A donor with 35 nuclei, in a field

An electron spin 1/2 has H = 50 Sᶻ + Σ A S·I (model values, MHz) with 1 × ³¹P (I = 1/2, A = 24), 4 × ²⁹Si (I = 1/2, A = 8), 6 × ²⁹Si (I = 1/2, A = 3) and 24 × ²⁹Si (I = 1/2, A = 1). Bound the lowest energy E at M = Sᶻ + Σ Iᶻ = −13, 0 and 9.

Bounds are rounded outwards (lower ones down, upper ones up), and the pieces' minima and the coefficients in Hψ/ψ are rounded down. Gains and percentages come from the printed bounds.

A star of bonds has no sign problem, so by Perron–Frobenius each group's total spin K is maximal in the lowest state, K = (1/2, 2, 3, 12). Give each a piece A S·K + βSᶻ − μm, with m = Sᶻ + Kᶻ. These sum to H − μM if Σβ = 50 + 3μ, and then E ≥ μM + the sum of their minima. Their lower Breit–Rabi levels are −A/4 − μm − ½√(A²(K+½)² + 2Aβm + β²), or AK/2 ± β/2 − μm in the stretched states m = ±(K+½). With μ = 0, β = (35, 12, 3, 0) gives E ≥ −27.220 − 16.423 − 7.159 − 6.500 = −57.302 at every M.

Barta's bound is E ≥ min Hψ/ψ for any ψ > 0, with the off-diagonal elements made negative. View a group as 2K qubits with n up, and take ψ = Π zⁿ. To the diagonal energy, flip-flops add −Σ|A|z(2K − n)/2 with the electron up, and −Σ|A|n/(2z) with it down.

M = −13. The basis state Sᶻ = −1/2, Kᶻ = (1/2, 2, −3, −12) gives E ≤ −(50 + 24×1/2 + 8×2 − 3×3 − 1×12)/2 = −28.5. With μ = −1.7 the minima are:
  A = 24, β = 11, at m = 0: −6 − ½√(24² + 11²) ≥ −19.201
  A = 8, β = 9.4, at m = 1/2: −2 + 0.85 − ½√(20² + 75.2 + 9.4²) ≥ −13.020
  A = 3, β = 10.8, at m = −5/2: −0.75 − 4.25 − ½√(10.5² − 162 + 10.8²) ≥ −9.028
  A = 1, β = 13.7, at m = −23/2: −0.25 − 19.55 − ½√(12.5² − 315.1 + 13.7²) ≥ −22.486
So E ≥ −19.201 − 13.020 − 9.028 − 22.486 + 22.1 = −41.635. With z = (1.6, 1.6, 0.3, 0.083), Hψ/ψ is at least:
  electron up, Σn = 4: −47.996 + 31.2n₁ + 10.4n₂ + 1.95n₃ + 0.541n₄, least at (0, 0, 0, 4): −45.832
  electron down, Σn = 5: −0.5 − 19.5n₁ − 6.5n₂ − 6.5n₃ − 6.525n₄, least at (1, 0, 0, 4): −46.1
So E ≥ −46.1 by Barta. Diagonalizing 60 states certifies [−33.148, −33.147], with ⟨Kᶻ⟩ ≈ (0.39, 1.50, −2.59, −11.91).

M = 0. The basis state Sᶻ = −1/2, Kᶻ = (1/2, 2, 3, −5) gives E ≤ −(50 + 24×1/2 + 8×2 + 3×3 − 1×5)/2 = −41. With μ = −0.5 the minima are:
  A = 24, β = 24, at m = 0: −6 − ½√(24² + 24²) ≥ −22.971
  A = 8, β = 4, at m = 3/2: −2 + 0.75 − ½√(20² + 96 + 4²) ≥ −12.564
  A = 3, β = 4.5, at m = 3/2: −0.75 + 0.75 − ½√(10.5² + 40.5 + 4.5²) ≥ −6.539
  A = 1, β = 16, at m = −9/2: −0.25 − 2.25 − ½√(12.5² − 144 + 16²) ≥ −10.690
So E ≥ −22.971 − 12.564 − 6.539 − 10.690 = −52.764. With z = (1.8, 1.8, 1.8, 1.8), Hψ/ψ is at least:
  electron up, Σn = 17: −87.7 + 33.6n₁ + 11.2n₂ + 4.2n₃ + 1.4n₄, least at (0, 0, 0, 17): −63.9
  electron down, Σn = 18: −0.5 − 18.667n₁ − 6.223n₂ − 2.334n₃ − 0.778n₄, least at (1, 4, 6, 7): −63.509
So E ≥ −63.9 by Barta. Diagonalizing 140 states certifies [−44.714, −44.713], with ⟨Kᶻ⟩ ≈ (0.45, 1.88, 2.71, −4.60).

M = 9. The basis state Sᶻ = −1/2, Kᶻ = (1/2, 2, 3, 4) gives E ≤ −(50 + 24×1/2 + 8×2 + 3×3 + 1×4)/2 = −45.5. With μ = −0.3 the minima are:
  A = 24, β = 28.5, at m = 0: −6 − ½√(24² + 28.5²) ≥ −24.630
  A = 8, β = 7, at m = 3/2: −2 + 0.45 − ½√(20² + 168 + 7²) ≥ −13.970
  A = 3, β = 2.4, at m = 3/2: −0.75 + 0.45 − ½√(10.5² + 21.6 + 2.4²) ≥ −6.166
  A = 1, β = 11.2, at m = 5/2: −0.25 + 0.75 − ½√(12.5² + 56 + 11.2²) ≥ −8.689
So E ≥ −24.630 − 13.970 − 6.166 − 8.689 − 2.7 = −56.155. With z = (2.16, 2.16, 2.89, 10.7), Hψ/ψ is at least:
  electron up, Σn = 26: −214.39 + 37.92n₁ + 12.64n₂ + 5.835n₃ + 5.85n₄, least at (0, 0, 6, 20): −62.38
  electron down, Σn = 27: −0.5 − 17.556n₁ − 5.852n₂ − 2.02n₃ − 0.547n₄, least at (1, 4, 6, 16): −62.336
So E ≥ −62.38 by Barta. Diagonalizing 127 states certifies [−48.799, −48.798], with ⟨Kᶻ⟩ ≈ (0.47, 1.93, 2.84, 4.22).

Each bound's distance from the upper end of E's enclosure, relative to that end's gain below the basis state. The last two bounds optimize a log ψ that is quadratic in the n's:
M | gain | pieces | Barta | quadratic, lower | quadratic, upper
−13 | 4.647 | 183% | 279% | −33.60 (9.7%) | −33.119 (0.60%)
0 | 3.713 | 217% | 517% | −45.91 (32%) | −44.680 (0.89%)
9 | 3.298 | 223% | 412% | −49.79 (30%) | −48.783 (0.45%)